The lowest [3,1]P° level of four electrons on a many-valley donor of charge 18, by projecting the repulsion

In an isotropic effective-mass model, four electrons with spin and valley labels are bound to a fixed charge Z = 18. In the continuum and in effective hartree, H = Σᵢ(pᵢ²/2 − 18/rᵢ) + Σᵢ<ⱼ 1/rᵢⱼ. The sector [3,1]P° has an orbital function of Young symmetry [3,1] (three electrons can share an orbital, but not four), L = 1 and odd parity, with multiplets at E₁ ≤ E₂ ≤ …. Enclose E₁.

Bounds and ranges are rounded outwards (lower ends down, upper ends up), with the blocks' levels rounded down. The shares kept and each step's gap come from the printed numbers.

Without repulsion the orbitals lie at −162/n², and [3,1]P° begins with 1s³2p at −526.5; 1s³3p at −504. So E₁ ≥ −526.5. As Z → ∞ the lowest level becomes 1s³2p. The hydrogenic Slater integrals of 1s³2p, in units of Z, are F⁰ = 5/8 for 1s²; F⁰ = 59/243, G¹ = 112/2187 for 1s2p.

For a projector P on pair functions, Cauchy–Schwarz gives 1/r₁₂ ≥ P(P r₁₂ P)⁻¹P (Bazley). With a single function this replaces ⟨1/r₁₂⟩ by 1/⟨r₁₂⟩. At Z = 18 the six pairs of 1s³2p [3,1]P° are:
pair | number | ⟨1/r₁₂⟩ | ⟨r₁₂⟩ | share kept
1s² [2]S | 3 | F⁰ = 11.25 | 0.1215 | 73%
1s2p [1,1]P° | 2 | F⁰ − G¹/3 = 4.063 | 0.2990 | 82%
1s2p [2]P° | 1 | F⁰ + G¹/3 = 4.678 | 0.2838 | 75%
Summed over pairs, that keeps 34.9 of a repulsion of 46.6.

Let P cover all pairs from 1s, 2p, so that an electron outside this set feels no repulsion. Lower all omitted orbitals of each l to the first of them, written for instance ≥3p (Fox). This comparison Hamiltonian splits into blocks. The inner block, with all four in the set, has three states, starting at −491.510. The others have infinitely degenerate levels. Here are the lowest few, one for each symmetry of the core, which is named by its largest component:
1s³ [3]S + ≥3p: −461.223 − 162/9 ≥ −479.223
1s²2p [2,1]P° + ≥2s: −349.462 − 162/4 ≥ −389.962
No such block undercuts −491.510, so E₁ ≥ −491.510.

Next we add hydrogenic shells or compact orbitals r^(l+j) exp(−36r), j = 0, 1, …, whose one-electron levels are also replaced by lower bounds. Compact (1,1) means one s and one p in all. At each step E₁ lies above the lesser of the two block columns, and below full CI in the same orbitals, all verified in interval arithmetic. Gaps are relative to 45.009, the best CI energy's rise above −526.5, and times leave out the integrals and the other moves.
step | added | states | inner block's lowest level | lowest other block | CI | gap | seconds | other moves tried, and their gaps
1 | 1s, 2p | 3 | −491.510 | [3]S + ≥3p at −479.223 | −479.949 | 26% | 0.1 | –
2 | compact (1,1) | 40 | −485.585 | [3]S + ≥3p at −473.600 | −480.321 | 12% | 0.07 | 3p: 24%
3 | compact (2,2,1) | 384 | −483.754 | [3]S + ≥3p at −472.234 | −480.824 | 6.5% | 0.4 | 3p: 9.8%
4 | compact (3,3,2,1) | 2452 | −482.989 | [3]S + ≥3p at −471.835 | −481.106 | 4.2% | 0.7 | 3p: 4.9%; 3d: 6.4%
5 | compact (5,4,3,2) | 10488 | −482.588 | [3]S + ≥3p at −471.656 | −481.287 | 2.9% | 2.6 | 3p: 2.9%; 3d: 4.1%
6 | compact (7,6,5,4,3) | 105696 | −482.185 | [3]S + ≥3p at −471.470 | −481.491 | 1.5% | 31 | 3p: 2.0%; 3d: 2.9%
Thus −482.185 ≤ E₁ ≤ −481.491, from step 6.

These diagnostics are uncertified, and use unrounded values. The last CI state's repulsion of 43.5 comes mainly from the pair symmetries below. The fourth column is the share that the projection misses in each step's own CI state. The last is how far the lowest inner level, whichever state that then is, falls if this symmetry's repulsion is dropped.
symmetry | pairs | repulsion | missed at steps 1–6 | fall
[2]S | 3.00 | 32.1 | 27%, 6.6%, 3.3%, 2.4%, 1.9%, 1.3% | 32.5
[1,1]P° | 2.00 | 7.30 | 18%, 12%, 5.6%, 2.5%, 1.1%, 0.24% | 7.30
[2]P° | 1.00 | 4.12 | 25%, 15%, 7.0%, 3.3%, 2.0%, 0.79% | 4.05
In all 0.46 is missed, 89% of it in [2]S pairs, against a last gap of 0.694. Traces aside, the CI state (in brackets, the inner block's) has 3.000 (3.000) s and 1.000 (1.000) p electrons, and in unscreened orbitals it includes 97.9% (95.9%) 1s³2p.

The [3,1]P° continuum starts at the lowest [3]S level of three electrons, which a separate calculation puts in [−453.06, −453.05]. So E₁ is bound by 28.43 to 29.14. With the inner block's next level in place of its lowest, the lower bound on E₂ first clears −481.491 at step 1, with −479.223, and reaches −471.470 at step 6, which proves E₂ − E₁ ≥ 10.021.

Beyond first order, Δ = E₁ + (13/8)Z² − 2.58632Z lies in [−2.239, −1.544]. Projection and CI at other charges give:
Z = 6 (1s, 2p–4p, 3d–4d + 14 compact): E₁ in [−44.893, −44.709], Δ in [−1.911, −1.726]
Z = 10 (1s, 2p–3p + 25 compact): E₁ in [−138.595, −138.332], Δ in [−1.959, −1.695]